Bounds on the magnetization of the t–J model on a chain with hexagons and five sites per cell at n = 7/10

Spin-½ electrons move on an infinite one-dimensional lattice with sites A, B, C, D and E in each cell, and the operators c are projected so that no site is doubly occupied. Each cell's bonds, with the far end's cell offset in brackets, are of four types:
  α: A–B, E–B(1)
  β: A–E
  γ: B–D
  δ: C–E, A–C(1)
Coordination numbers are 3 for A, B and E, 2 for C, and 1 for D.

  H = Σ_bonds [−t T_ij + J(S_i·S_j − (1/4) n_i n_j)],

with T_ij = Σ_σ (c†_iσ c_jσ + h.c.), n_i = n_i↑ + n_i↓ and S_i the spin at i. Here t = 1 and J = 0.4. There are n = 7/10 electrons per site, or 7/2 per cell. Let m be twice the total Sᶻ per site, and e(m) the lowest energy per site at that m. How large can m be in a ground state, with and without a field term −b m?

Bounds are rounded outwards (lower ones down, upper ones up), and the lines' intercepts down. Percentages come from the printed numbers, and the percentage of saturation is rounded up.

Lower bounds come from Anderson's argument. In a symmetry-averaged state equivalent terms have equal means, so one cell of H − μ Σ n_i − 2bSᶻ has the same mean as any cluster operator h with the same total coefficient for each type of term. That mean is at least the lowest level of h over all particle numbers. The equivalent sites are A ~ E. The coefficients are optimized on the sites A0 B0 D0 E0 C1, and then on A0 C0 E0 A1 B1 C1 D1 E1 C2, there with T_ij and S_i·S_j allowed on further pairs, in 3 s a point. Sites are named by position, so B1 is site B of cell 1. Upper bounds are from matrix-product states of bond dimension up to 56. The gap between the two is given relative to the energy 0.617 that the lowest trial state gains over uncorrelated sites, filled at random. These have energy −0.059.

At m = 1/10, with sites numbered from 1 as listed, the coefficients on five sites, at μ = 0.72 and b = 0, round to
  h = −2 T_12 − T_14 − T_23 − 2 T_15 + 0.8 S_1·S_2 + 0.4 S_1·S_4 + 0.4 S_2·S_3 + 0.8 S_1·S_5 − 0.2 n_1 n_2 − 0.1 n_1 n_4 − 0.1 n_2 n_3 − 0.2 n_1 n_5 − 1.28 n_1 − 0.16 n_4 − 0.72 n_2 − 0.72 n_5 − 0.72 n_3.
With 0, 1, 2, … electrons the lowest levels are about 0.00, −4.05, −5.84, −6.439, −6.443, −5.28. The proved minimum gives e ≥ [−6.4428 + 0.72 × 3.5]/5 ≥ −0.785.

At m = 1/2, the coefficients on five sites, at μ = 0.6 and b = 0.32, round to
  h = −2 T_12 − T_14 − T_23 − 2 T_15 + 0.8 S_1·S_2 + 0.4 S_1·S_4 + 0.4 S_2·S_3 + 0.8 S_1·S_5 − 0.2 n_1 n_2 − 0.1 n_1 n_4 − 0.1 n_2 n_3 − 0.2 n_1 n_5 − 1.28 n_1 + 0.08 n_4 − 0.6 n_2 − 0.6 n_5 − 0.6 n_3 − 1.03 Sᶻ_1 − 0.25 Sᶻ_4 − 0.64 Sᶻ_2 − 0.64 Sᶻ_5 − 0.64 Sᶻ_3.
The levels are about 0.00, −4.41, −6.06, −6.457, −6.445, −5.14. The proved minimum gives e ≥ [−6.4570 + 0.6 × 3.5 + 0.32 × 2.5]/5 ≥ −0.712. A separate certificate, not shown, has less rounded coefficients, and its own minimum over all particle numbers gives −0.711.

The table's other lower bounds, including all those on 9 sites, come from separate certificates that are not shown. Unless stated otherwise, what follows uses the better lower bound in each row. Full polarization is m = 7/10. Each certificate holds at every m, as a line of slope b below e(m).
m | lower bound, 5 sites | lower bound, 9 sites | upper bound | gap | the better bound's line
0 | −0.785 | −0.715 | −0.676 | 6.3% | −0.715
1/10 | −0.785 | −0.715 | −0.676 | 6.3% | −0.716 + 0.008m
3/10 | −0.770 | −0.704 | −0.663 | 6.6% | −0.746 + 0.137m
1/2 | −0.711 | −0.665 | −0.632 | 5.3% | −0.817 + 0.304m
7/10 | −0.646 | −0.594 | −0.557 | 6.0% | –
At full polarization any large enough b will do, so no line is listed.

Without a field, no line may lie above a trial energy at the ground state's m. Here the state with m = 0 reaches −0.676, so m ≤ (−0.676 + 0.817)/0.304 ≤ 0.47. That is 68% of saturation at most. By convexity and spin reversal e(0) is the minimum, so full polarization costs at least −0.594 + 0.676 = 0.082 and at most −0.557 + 0.715 = 0.158 per site. To beat the state with m = 1/2, saturation needs b ≥ (−0.594 + 0.632)/0.2 ≥ 0.190.

In a field, m minimizes e − bm. A line a + sm and a trial value Φ of e − bm then require a + (s − b)m ≤ Φ.
  At b = 0.06 the state with m = 1/10 reaches −0.682, so m ≤ (−0.682 + 0.817)/(0.304 − 0.06) ≤ 0.56.
  At b = 0.12 the state with m = 3/10 reaches −0.699, so m ≤ (−0.699 + 0.817)/(0.304 − 0.12) ≤ 0.65.
  At b = 0.18 the state with m = 1/2 reaches −0.722, so m ≥ (−0.722 + 0.715)/(0 − 0.18) ≥ 0.03.
  At b = 0.24 the state with m = 1/2 reaches −0.752, so m ≥ (−0.752 + 0.716)/(0.008 − 0.24) ≥ 0.15.

Convexity also brackets the field that holds a given m between chords (lower limits under 0.01 are left out):
  m = 1/10: b ≤ (−0.632 + 0.715)/0.4 ≤ 0.21
  m = 3/10: b ≤ (−0.632 + 0.704)/0.2 ≤ 0.36
  m = 1/2: b ≥ (−0.665 + 0.676)/0.4 ≥ 0.02 and b ≤ (−0.557 + 0.665)/0.2 ≤ 0.54